A particle in a polyomino of 15 squares

· · · A B ·
· C D E F G
· H I J K L
M N O · · ·

A to O are unit squares. Bound the lowest eigenvalue λ of the continuum −∇² in the lettered region, with ψ = 0 on its walls. Then bound the probabilities of some well-occupied squares.

Bounds, including those on probabilities, are rounded outwards (lower ones down, upper ones up). Gaps and the probabilities' ranges come from the printed bounds.

Enlarging the region lowers λ, so the enclosing 6×4 box gives λ ≥ π²(1/36 + 1/16) ≥ 0.8910. Rounding it into a disc of the same area 15 also lowers it (Faber–Krahn), so λ ≥ 2.4048²π/15 ≥ 1.211. Along a wall-to-wall chord of length ℓ, the kinetic energy is at least π²/ℓ² per unit probability. Summed over the axis-parallel chords through a point, 1/ℓ² is 1/25 + 1/9 = 34/225 in C, D, E, F, H, I, J and K; 1/9 + 1/9 = 2/9 in N and O; 1/25 + 1/4 = 29/100 in G and L; 1/9 + 1/4 = 13/36 in A and B; 1/9 + 1 = 10/9 in M. So λ ≥ 34π²/225 ≥ 1.491.

The inscribed 5×2 rectangle CDEFGHIJKL gives λ ≤ 29π²/100 ≤ 2.863. A better trial state mixes the normalized ground states of three rectangles, each extended by zero: u₁ on CDEFGHIJKL (5×2, level 2.863), u₂ on ABEFJK (2×3, level 3.565) and u₃ on CDHINO (2×3, level 3.565). Where they overlap, (∫uᵢuⱼ, ∫∇uᵢ·∇uⱼ) is (0.597, 0.892) for u₁u₂; (0.369, 0.551) for u₁u₃. These are rounded to the safe side, and ψ = 10u₁ + 5u₂ + 3u₃ has ∫ψ² ≥ 215.84 and ∫|∇ψ|² ≤ 529.77, so λ ≤ 2.455.

Hersch's method gives each shared edge its own number p, and adds p∫ψ² over that edge to the energy on one side and −p∫ψ² on the other, which changes nothing in total. Each square then separates into intervals with these Robin coefficients at their ends (∞ at walls), and λ is at least the lowest square's level. The table gives each interval's two coefficients and its ground state, with rounded constants and coordinates measured within the square, and adds up the exact levels, each rounded down.

square | x ends: ground state | y ends: ground state | level ≥
A | (∞, 0.1): sin(1.63x) | (−1.2, ∞): sinh(0.790(1−y)) | 2.663 − 0.625 = 2.038
B | (−0.1, ∞): sin(1.50(1−x)) | (−1.1, ∞): sinh(0.553(1−y)) | 2.263 − 0.307 = 1.956
C | (∞, −0.9): sin(0.542x) | (−0.4, ∞): sin(1.26(1−y)) | 0.294 + 1.598 = 1.892
D | (0.9, −0.7): sinh(0.635x + 0.88) | (−0.1, ∞): sin(1.50(1−y)) | −0.404 + 2.263 = 1.859
E | (0.7, 0.2): cos(0.889x − 0.67) | (0.2, 1.2): cos(1.04y − 0.19) | 0.789 + 1.090 = 1.879
F | (−0.2, 1.4): sin(0.805(1−x) + 0.52) | (0.4, 1.1): cos(1.12y − 0.34) | 0.648 + 1.253 = 1.901
G | (−1.4, ∞): sinh(1.14(1−x)) | (0.4, ∞): sin(1.79(1−y)) | −1.301 + 3.206 = 1.905
H | (∞, −0.6): sin(1.05x) | (0.5, 0.4): cos(0.914y − 0.50) | 1.108 + 0.834 = 1.942
I | (0.6, 0.3): cos(0.905x − 0.59) | (1.4, 0.1): cos(1.03y − 0.94) | 0.819 + 1.065 = 1.884
J | (−0.3, 0.2): cosh(0.407(1−x) + 0.54) | (∞, −0.2): sin(1.43y) | −0.166 + 2.050 = 1.884
K | (−0.2, 0.9): cos(0.648x + 0.30) | (∞, −0.4): sin(1.26y) | 0.419 + 1.598 = 2.017
L | (−0.9, ∞): sin(0.542(1−x)) | (∞, −0.4): sin(1.26y) | 0.294 + 1.598 = 1.892
M | (∞, −2.8): sinh(2.78x) | (∞, ∞): sin(πy) | −7.720 + 9.869 = 2.149
N | (2.8, −0.5): sin(0.708x + 0.25) | (∞, −0.5): sin(1.17y) | 0.501 + 1.358 = 1.859
O | (0.5, ∞): sin(1.84(1−x)) | (∞, −1.4): sinh(1.14y) | 3.373 − 1.301 = 2.072

Hence λ ≥ 1.859, set by D and N. Subdividing tightens this. Each row below uses the optimal p on its grid for the lower bound, and Rayleigh–Ritz with piecewise biquadratic functions for the upper one. Graded parts grow as 1:3:5:… from both ends.

parts per side | numbers p | functions | lower | upper | gap/upper | time
1 | 20 | 41 | 1.908 | 2.109 | 9.5% | 6 ms
2 equal | 100 | 201 | 1.990 | 2.088 | 4.7% | 20 ms
4 equal | 440 | 881 | 2.036 | 2.081 | 2.2% | 50 ms
8 equal | 1840 | 3681 | 2.058 | 2.078 | 0.96% | 0.2 s
8 graded | 1840 | 3681 | 2.065 | 2.077 | 0.58% | 0.2 s
16 graded | 7520 | 15041 | 2.0728 | 2.0759 | 0.15% | 0.9 s

The certificate's 1.859 closes 63% of the gap between the chords' 1.491 and the upper bound 2.0759.

Add a potential ±v where the ground state has probability P. As a trial state it gives λ(±v) ≤ λ ± vP, so with λ ≤ 2.0759, Hersch's lower bounds on λ(+v) and λ(−v) confine P.

place | v | λ(+v) ≥ | λ(−v) ≥ | proved range of P | best trial state
E | 0.5 | 2.1777 | 1.9503 | 20.3% to 25.2% | 22.7%
F | 0.5 | 2.1455 | 1.9780 | 13.9% to 19.6% | 16.7%
I | 0.5 | 2.1298 | 1.9938 | 10.7% to 16.5% | 13.4%
J | 0.5 | 2.1329 | 2.0021 | 11.4% to 14.8% | 13.1%